A conformal image of the disc, of degree 9

The region is the image of |z| < 1 under f = z + 3z²/16 + z⁴/16 + z⁹/72. Bound the lowest eigenvalue λ of the continuum −∇² with a hard wall.

Bounds are rounded outwards (lower ones down, upper ones up). Gaps and percentages come from the printed bounds.

Here f′ = 1 + 3z/8 + z³/4 + z⁸/8, and 3/8 + 1/4 + 1/8 ≤ 1, so Re f′ > 0 and f is one-to-one. Pulled back to the disc, with z = r exp(iθ), the problem is −∇²ψ = λ|f′|²ψ. The area is π(1 + 9/128 + 1/64 + 1/576) ≤ 1.08768π, so with j = 2.4048255…, Faber–Krahn gives λ ≥ j²/1.08768 ≥ 5.316. The trial state 1 − r² gives λ ≤ 1/(1/6 + 3/512 + 1/1920 + 1/63360) ≤ 5.779. The torsion function solves −∇²w₁ = |f′|² term by term:

source | term of w₁ | ∫source×w₁/π
1 | (1 − r²)/4 | 0.1316840
9r²/64 | 9(1 − r⁴)/1024 | 0.0062169
r⁶/16 | (1 − r⁸)/1024 | 0.0008352
r¹⁶/64 | (1 − r¹⁸)/20736 | 0.0000467
3r/4 × cos θ | 3(r − r³)/32 × cos θ | 3/512
3r⁴/16 × cos 2θ | 3(r² − r⁶)/512 × cos 2θ | 0.0000458
r³/2 × cos 3θ | (r³ − r⁵)/32 × cos 3θ | 1/2560
r¹¹/16 × cos 5θ | (r⁵ − r¹³)/2304 × cos 5θ | 0.0000005
3r⁹/32 × cos 7θ | (r⁷ − r¹¹)/768 × cos 7θ | 0.0000012
r⁸/4 × cos 8θ | (r⁸ − r¹⁰)/144 × cos 8θ | 0.0000096

The last column adds up to m₁ ≤ 0.14509. The disc with the same torsional rigidity πm₁ has a lower level (Kohler-Jobin), so λ ≥ j²/√(8m₁) ≥ 5.3678. Iterate −∇²wₙ₊₁ = |f′|²wₙ exactly, with mₙ = ∫|f′|²wₙ/π and m₀ = area/π. Then wₙ has the energy m₂ₙ₋₁/m₂ₙ, an upper bound, and the variance m₂ₙ₋₂/m₂ₙ − (m₂ₙ₋₁/m₂ₙ)². From below, Payne–Rayner's (∫ψ)² ≥ (4π/λ)∫ψ² gives λ²ⁿ⁺¹ ≥ 4/m₂ₙ, and Temple can use λ₂ ≥ 10.6, twice Faber–Krahn's bound (Krahn–Szegő).

n | m₂ₙ₋₁ | m₂ₙ | variance | Payne–Rayner | Temple | upper | Temple's gap/upper | time so far
1 | 0.14508998 | 0.025900959 | 10.614 | 5.3651 | 3.478 | 5.602 | 38% | 4 ms
2 | 0.0047726288 | 0.00088399321 | 0.151 | 5.3842 | 5.369 | 5.399 | 0.56% | 40 ms
3 | 0.00016388894 | 3.0389797×10⁻⁵ | 0.0052 | 5.3868 | 5.39189 | 5.392894 | 0.019% | 0.2 s

The best mixtures of the first two, three and four iterates put λ in [5.379, 5.394], [5.392631, 5.392667] and [5.392664, 5.392665]. Against the last upper bound, Faber–Krahn is 1.4% too low, and Kohler-Jobin 0.46%.